The best shape of cluster for the Hubbard model on the square lattice of coupled ladders at n = 1

Spin-½ electrons move on an infinite two-dimensional lattice with sites A and B in each cell. Each cell's bonds, with the far end's cell offset in brackets, are of three types:
  α (in ladders): A–B, with t = 1
  β (in ladders): A–A(0,1), B–B(0,1), with t = 1
  γ (between ladders): B–A(1,0), with t = 0.8
Each site has four bonds.

  H = −Σ_bonds t T_ij + Σ_sites (U/2) q_i²,

with T_ij = Σ_σ (c†_iσ c_jσ + h.c.) and q_i = n_i − 1. Here U = 8. There is n = 1 electron per site, and e is the ground-state energy per site.

Which of these clusters of four sites gives the highest lower bound on e? Sites are named by position, so B10 is site B of cell (1,0).
  (a) A00 B00 A01 A10
  (b) A01 B01 A10 A11
  (c) A00 B00 B01 A11
  (d) A00 B00 B01 A10

Bounds are rounded outwards (lower ones down, upper ones up). Gaps come from the printed numbers.

Averaging a ground state over the lattice's symmetries keeps its energy and gives equivalent terms equal means. All sites are equivalent. So if a cluster operator h has the same total coefficient, for each type of term, as one cell of H, then 2e = ⟨h⟩, which is at least the lowest level λ of h over all sectors of particle number and Sᶻ. Particle–hole symmetry makes a chemical potential unnecessary. A cluster's means refer to the lowest state of h, or to a mixture if there are several. A cell has one α bond, two β bonds and one γ bond, so with the sites numbered as listed, equal weights are:
cluster | bonds | shape | weight of a bond (α, β, γ) | of a site
(a) | α 12, β 13, γ 24 | path | 1, 2, 1 | 1/2
(b) | α 12, β 34, γ 24 | path | 1, 2, 1 | 1/2
(c) | α 12, β 23, γ 34 | path | 1, 2, 1 | 1/2
(d) | α 12, β 23, γ 24 | star | 1, 2, 1 | 1/2

Upper bounds come from trial states. Uncorrelated sites, filled at random so as to minimize just the on-site terms, have energy 0. A Hartree–Fock state in a doubled cell (local spins up to 0.45, hardly any net spin) gives e ≤ −0.4266. Separate strips holding 7/8 of the bonds, in matrix-product states of bond dimension 120, give e ≤ −0.4450. A gap is the distance from a lower bound to −0.4450, relative to the energy 0.4450 gained over the uncorrelated sites.

N lists the particle numbers in one optimal mixture, with uncertified probabilities.
cluster | equal weights | optimized weights | gap | N | seconds
(a) | −1.6331 | −1.5462 | 247% | 4 | <0.1
(b) | −1.7218 | −1.6709 | 275% | 4 | <0.1
(c) | −1.4805 | −1.2502 | 181% | 4 | <0.1
(d) | −1.4377 | −1.0653 | 139% | 3 (0.064), 4 (0.872), 5 (0.064) | 0.1

Cluster (d) is best either way. Reweighting helps (d) most, by 0.3724.

The weights of (b) round to
  h = −T_12 − 2 T_34 − 0.8 T_24 + 0.08 q_1² + 2.62 q_2² + 1.38 q_3² + 3.92 q_4².
With 0, 1, 2, … electrons the lowest levels are about 8.00, 2.77, −0.55, −2.56, −3.342, −2.56, −0.55, 2.77, 8.00. The proved minimum gives e ≥ −3.3418/2 = −1.6709.

The weights of (c) round to
  h = −T_12 − 2 T_23 − 0.8 T_34 + 0.48 q_1² + 3.88 q_2² + 3.52 q_3² + 0.12 q_4².
The levels are about 8.00, 2.14, −1.60, −2.18, −2.500, −2.18, −1.60, 2.14, 8.00. The proved minimum gives e ≥ −2.5003/2 ≥ −1.2502.

For (d), h is the sum over rows of the coefficient times the average of the operators.
operators | equal share | mean at equal shares (uncertified) | optimized coefficient, rounded
q_i², total 8:
  q_1² | 1/4 | 0.06 | 0
  q_2² | 1/4 | 0.31 | 6.33
  q_3² | 1/4 | 0.27 | 1.67
  q_4² | 1/4 | 0.04 | 0
The terms that leave no choice add −T_12 − 2 T_23 − 0.8 T_24.
The levels are about 8.00, 0.73, −2.05, −2.130, −2.130, −2.130, −2.05, 0.73, 8.00. The proved minimum gives e ≥ −2.1305/2 ≥ −1.0653. Equal weights let ⟨q_2²⟩ exceed ⟨q_4²⟩ by 0.27, and the optimum brings both to about 0.19.

The gap 0.6203 of (d) splits among the terms of H by the difference of their uncertified means:
term | coefficient per site | mean in the bound | in the best trial state | part of the gap
T_ij on α bonds | −0.5 | 0.6471 | 0.4980 | 0.075
T_ij on β bonds | −1 | 1.2996 | 0.4844 | 0.815
T_ij on γ bonds | −0.4 | 0.5177 | 0.1798 | 0.135
q_i² | 4 | 0.1913 | 0.0901 | −0.405

Two shapes can share H, each adding its own λ. Pairing (d) with (a), (b) or (c) gains nothing at this precision.

Result: −1.0653 ≤ e ≤ −0.4450, a gap of 139%. The lower bound comes from cluster (d), as worked above. The best mean-field energy found, −0.4266, is too high by 0.0184 to 0.6387.

With U tripled, the optimized bounds become (a) −0.6510, (b) −0.7268, (c) −0.4578 and (d) −0.3951, so the lead is unchanged.